Cutting an acyclic C₁₄H₁₆ cation into fragments: lower bounds in the Hubbard model

The neutral parent is C₁₄H₁₆, with the SMILES [CH2]C(=C)C=C(C=CC(=C)C=C)C([CH2])=C. Its 14 carbons, numbered in that order, have one π orbital each, and the 13 bonds are 1–2–3, 4–5–6–7–8–9, 10–11, 12–13, 2–4, 5–12, 8–10 and 12–14. The Hamiltonian is H = −t Σ hᵢⱼ + U Σ nᵢ↑nᵢ↓, where hᵢⱼ = Σσ (c†ᵢσ cⱼσ + h.c.) hops along a bond. Here t = 1 and U = 8, so energies are in units of t.

We bound E₀, the lowest energy of this finite lattice model with 13 π electrons, using interacting pieces of at most six atoms.

Bounds are rounded outwards (lower ones down, upper ones up, after a tiny safety margin that can shift even round values). Gaps and percentages come from the printed numbers.

From above, the best determinant found, with Sᶻ = 3/2, gives −4.232 and a matrix-product state of bond dimension 200 gives E₀ ≤ −5.792, with a hopping energy of −8.97. For a lower bound, put xᵢ = nᵢ − 1 and qᵢ = xᵢ²/2. Since Σxᵢ = −1, the on-site terms equal 8Σqᵢ − 4, and any multiple μ(Σxᵢ + 1) can be subtracted. If H is cut into pieces, E₀ is at least the sum of their lowest eigenvalues, each taken over all electron numbers N and spins S (Anderson's bound).

Start with the bonds. Each term is shared equally among those of the 13 pieces that contain it. Here μ = −3.6, which leaves a constant of −0.4. Like pieces share a row.

piece | how many | N, S | energy ≥
−h₁₂ + 8q₁ + (8/3)q₂ + 3.6x₁ + 1.2x₂ | 5 | 2, 0 | −0.775
−h₂₄ + (8/3)q₂ + 4q₄ + 1.2x₂ + 1.8x₄ | 5 | 2, 0 | −0.953
−h₅,₁₂ + (8/3)(q₅ + q₁₂) + 1.2(x₅ + x₁₂) | 1 | 2, 0 | −1.071
−h₆₇ + 4(q₆ + q₇) + 1.8(x₆ + x₇) | 1 | 2, 0 | −0.829
−h₁₀,₁₁ + 4q₁₀ + 8q₁₁ + 1.8x₁₀ + 3.6x₁₁ | 1 | 1, 1/2 | −0.705

So E₀ ≥ −0.4 − 5×0.775 − 5×0.953 − 1.071 − 0.829 − 0.705 = −11.645. The pieces' ground states disagree: ⟨q₁₀⟩ is 0.094 in {8, 10} but 0.275 in {10, 11} (the symmetry-averaged trial state has 0.045). Moving a little of a term to the piece where it contributes the higher energy raises the sum.

The next table tunes the shares, then adds a free-electron piece that spans the whole graph (its minimum is −Σ|one-electron levels|), and then lets overlapping pieces trade terms Sᵢ·Sⱼ, xᵢxⱼ and longer hops that cancel in the sum. Each entry has its own tuned μ. A piece that lies inside a larger one is dropped.

pieces | how many | atoms in each | equal | tuned | free piece | trades | gap/hopping energy | seconds
bonds | 13 | 2 | −11.629 | −11.547 | −10.753 | −10.753 | 55% | 2.7
stars (an atom and its neighbours) | 8 | 3–4 | −7.350 | −6.641 | −6.641 | −6.632 | 9.4% | 4.8
connected triples | 16 | 3 | −8.310 | −7.649 | −7.649 | −7.642 | 21% | 6.7
connected sets of four | 19 | 4 | −7.915 | −6.538 | −6.538 | −6.455 | 7.4% | 17
bonds with all their neighbours | 7 | 4–6 | −7.163 | −6.193 | −6.193 | −6.126 | 3.7% | 19

For the bonds with all their neighbours, the three steps remove 71%, 0% and 5% of the equal shares' gap.

Here is a whole certificate on the bonds with all their neighbours, with the shares from the column “tuned” rounded. Here μ = −2.6, which leaves a constant of −1.4. A piece's slack is its mean in the trial state less its bound.

piece | copies | N, S | energy ≥ | slack
−(h₁₂ + h₂₃ + h₂₄) − 0.33h₄₅ + 8(q₁ + q₂ + q₃) + 5.33q₄ + 1.05q₅ + 2.6(x₁ + x₂ + x₃) + 1.8x₄ + 0.38x₅ | 1 | 4, 1 | −1.142 | 0.063
0.01(q₄ + q₅) | 1 | 2, 0 or 2, 1 | −0.001 | 0.003
−0.23h₄₅ − 0.43h₅₆ − 0.14h₅,₁₂ − 0.31h₆₇ + 0.87q₄ + 2.13q₅ + 2.91q₆ + 1.29q₇ + 0.34q₁₂ + 0.26x₄ + 0.68x₅ + 0.93x₆ + 0.45x₇ + 0.05x₁₂ | 1 | 4, 0 | −0.484 | 0.081
−0.44h₄₅ − 0.41h₅₆ − 0.86h₅,₁₂ − (h₁₂,₁₃ + h₁₂,₁₄) + 1.79q₄ + 4.38q₅ + 1.48q₆ + 7.66q₁₂ + 8(q₁₃ + q₁₄) + 0.54x₄ + 1.39x₅ + 0.4x₆ + 2.55x₁₂ + 2.6(x₁₃ + x₁₄) | 1 | 6, 0 | −1.313 | 0.100
−0.16h₅₆ − 0.33h₆₇ − 0.12h₇₈ + 0.43q₅ + 2.02q₆ + 1.88q₇ + 0.33q₈ + 0.15x₅ + 0.65x₆ + 0.59x₇ + 0.1x₈ | 1 | 4, 0 | −0.277 | 0.053
−0.36h₆₇ − 0.51h₇₈ − 0.42h₈₉ − 0.2h₈,₁₀ + 1.59q₆ + 3.42q₇ + 3.13q₈ + 3.34q₉ + 0.62q₁₀ + 0.62x₆ + 1.13x₇ + 0.99x₈ + 1.08x₉ + 0.13x₁₀ | 1 | 5, 1/2 | −0.575 | 0.064
−0.37h₇₈ − 0.58h₈₉ − 0.8h₈,₁₀ − h₁₀,₁₁ + 1.41q₇ + 4.54q₈ + 4.66q₉ + 7.38q₁₀ + 8q₁₁ + 0.43x₇ + 1.51x₈ + 1.52x₉ + 2.47x₁₀ + 2.6x₁₁ | 1 | 4, 0 | −1.014 | 0.049

So E₀ ≥ −1.4 − 1.142 − 0.001 − 0.484 − 1.313 − 0.277 − 0.575 − 1.014 = −6.206. The slacks add up to 0.413, which is this certificate's gap up to rounding, and 24% of that lies in the piece on {4, 5, 6, 12, 13, 14}. The best entry in the table of all the cuts gives −6.126 ≤ E₀ ≤ −5.792.